Ground-state bootstrap of two coupled Kerr oscillators with one-photon driving

Bosonic modes a and b have, with no cut-off on the number of quanta,
  H = a†²a² − a†a + b†²b² + 2b†b − 2(b† + b) − 2(a†b† + ab).
Bound its lowest eigenvalue E₀ on both sides.

Bounds, including derived ones, are rounded outwards (lower ones down, upper ones up). Widths and growth factors come from the printed numbers, and keep two significant digits.

Means are taken in a ground state, averaged over complex conjugation, so they are real. The equations of motion are
  [a, H] = 2a†a² − a − 2b†
  [b, H] = 2b†b² − 2a† + 2b − 2
Stationarity, ⟨[O, H]⟩ = 0, gives
  O = a: 2⟨a†a²⟩ − ⟨a⟩ − 2⟨b⟩ = 0
  O = b: 2⟨b†b²⟩ − 2⟨a⟩ + 2⟨b⟩ − 2 = 0
  O = a²: 4⟨a†a³⟩ − 4⟨b†a⟩ = 0
  O = a†b: −2⟨a†b†a²⟩ + 2⟨b†²ab⟩ − 2⟨a²⟩ + 3⟨b†a⟩ + 2⟨b²⟩ − 2⟨a⟩ = 0
  O = ab: 2⟨a†a²b⟩ + 2⟨b†ab²⟩ − 2⟨a†a⟩ + ⟨ab⟩ − 2⟨b†b⟩ − 2⟨a⟩ − 2 = 0
No operator lowers the ground energy, so ⟨O†[H, O]⟩ ≥ 0:
  O = a: −2⟨a†²a²⟩ + ⟨a†a⟩ + 2⟨ab⟩ ≥ 0
  O = a†: 2⟨a†²a²⟩ + 3⟨a†a⟩ − 2⟨ab⟩ − 1 ≥ 0
  O = b: −2⟨b†²b²⟩ + 2⟨ab⟩ − 2⟨b†b⟩ + 2⟨b⟩ ≥ 0
  O = b†: 2⟨b†²b²⟩ − 2⟨ab⟩ + 6⟨b†b⟩ − 2⟨b⟩ + 2 ≥ 0
  O = a†a: 2⟨ab⟩ ≥ 0
  O = a†b: 2⟨a†²b†a²b⟩ − 2⟨a†b†²ab²⟩ + 2⟨a†a²b⟩ + ⟨a†b†ab⟩ − 2⟨b†ab²⟩ − 2⟨b†²b²⟩ + 2⟨a†ab⟩ + 4⟨ab⟩ − 3⟨b†b⟩ + 2⟨b⟩ ≥ 0

For a short certificate, H equals −7 + v†Gv, where the positive pivots of G's Gaussian elimination show that it is a sum of squares:
  v = (b†b, a†a, b, a, b†, a†, 1), G = [1, 0, 0.6946, 0.3665, −0.6946, −0.3665, −1.244; 0, 1, 0.3891, 0.4426, −0.3891, −0.4426, −1.724; 0.6946, 0.3891, 2.6275, −0.1082, 0, −1.341, −2.577; 0.3665, 0.4426, −0.1082, 0.6564, −0.659, 0, −1.151; −0.6946, −0.3891, 0, −0.659, 0.8605, 0.1082, 1.2716; −0.3665, −0.4426, −1.341, 0, 0.1082, 0.7916, 1.5936; −1.244, −1.724, −2.577, −1.151, 1.2716, 1.5936, 5.3479], pivots ≈ 1.0, 1.0, 2.0, 0.18, 0.0040, 0.0025, 0.028
So E₀ ≥ −7.

By themselves, squares O†O with O above degree 2 add nothing, since their leading terms can't cancel. They count in the rows that impose both ⟨O†O⟩ ≥ 0 and ⟨O†[H, O]⟩ ≥ 0. The table has the least and greatest ⟨H⟩ that the constraints allow, for all O up to a degree, from exactly checked semidefinite duals. The width between them is relative to 1.37, the best upper bound's gain over the best coherent state, whose energy is about −5.190.

constraints | free moments | lower | upper | width | seconds
squares only | 37 | −6.5731 | none | — | 0.04
both, degree 2 | 51 | −6.5729 | −5.29 | 0.94 | 0.1
both, degree 3 | 120 | −6.56469 | −6.5618 | 0.0021 | 2
both, degree 4 | 228 | −6.56454008 | −6.56454004 | 2.9×10⁻⁸ | 22

A trial state with 30 oscillator states a mode gives E₀ ≤ −6.56454007. With constraints left out at degree 3, each bound's distance from the opposite end of the best interval, [−6.56454008, −6.56454007], grows by the factor in brackets:

restriction | lower | upper
O above degree 2 only annihilates | −6.5710 (×43) | −6.19 (×140)
O above degree 2 has at most one creation operator | −6.5676 (×20) | −6.495 (×25)
no O above degree 2 mixes modes | −6.5673 (×18) | −6.39 (×64)
⟨O†[H, O]⟩ ≥ 0 only to degree 2, stationarity kept | −6.56524 (×4.7) | −6.527 (×14)
⟨O†O⟩ only to degree 2 | −6.5713 (×45) | −6.491 (×27)

With ⟨H⟩ at most the trial state's energy, the constraints bound other means, beside uncertified values.

mean of | certified at degree 3 | an optimum with squares only
a†a | [1.69795, 1.69879] | 1.70
b†b | [1.22402, 1.22448] | 1.22
a†²a² | [1.9041, 1.9063] | 1.90
a† + a | [2.2756, 2.2770] | 2.27
a†² + a² | [1.67613, 1.67711] | 1.65
a†b + b†a | [1.9606, 1.9618] | 1.94
a†b† + ab | [3.11824, 3.11899] | 3.12
a†b†ab | [2.5032, 2.5043] | 2.51

The best coherent state, rounded to a = 1.2 and b = 1, gives E₀ ≤ −5.166. The ratio ⟨a†²a²⟩/⟨a†a⟩² is in [0.6597, 0.6613], so the number distribution is narrower than Poisson's. The variance of a + a† is in [0.8873, 0.8964], below the vacuum's 1. The covariance of a†a and b†b is positive, in [0.4230, 0.4260].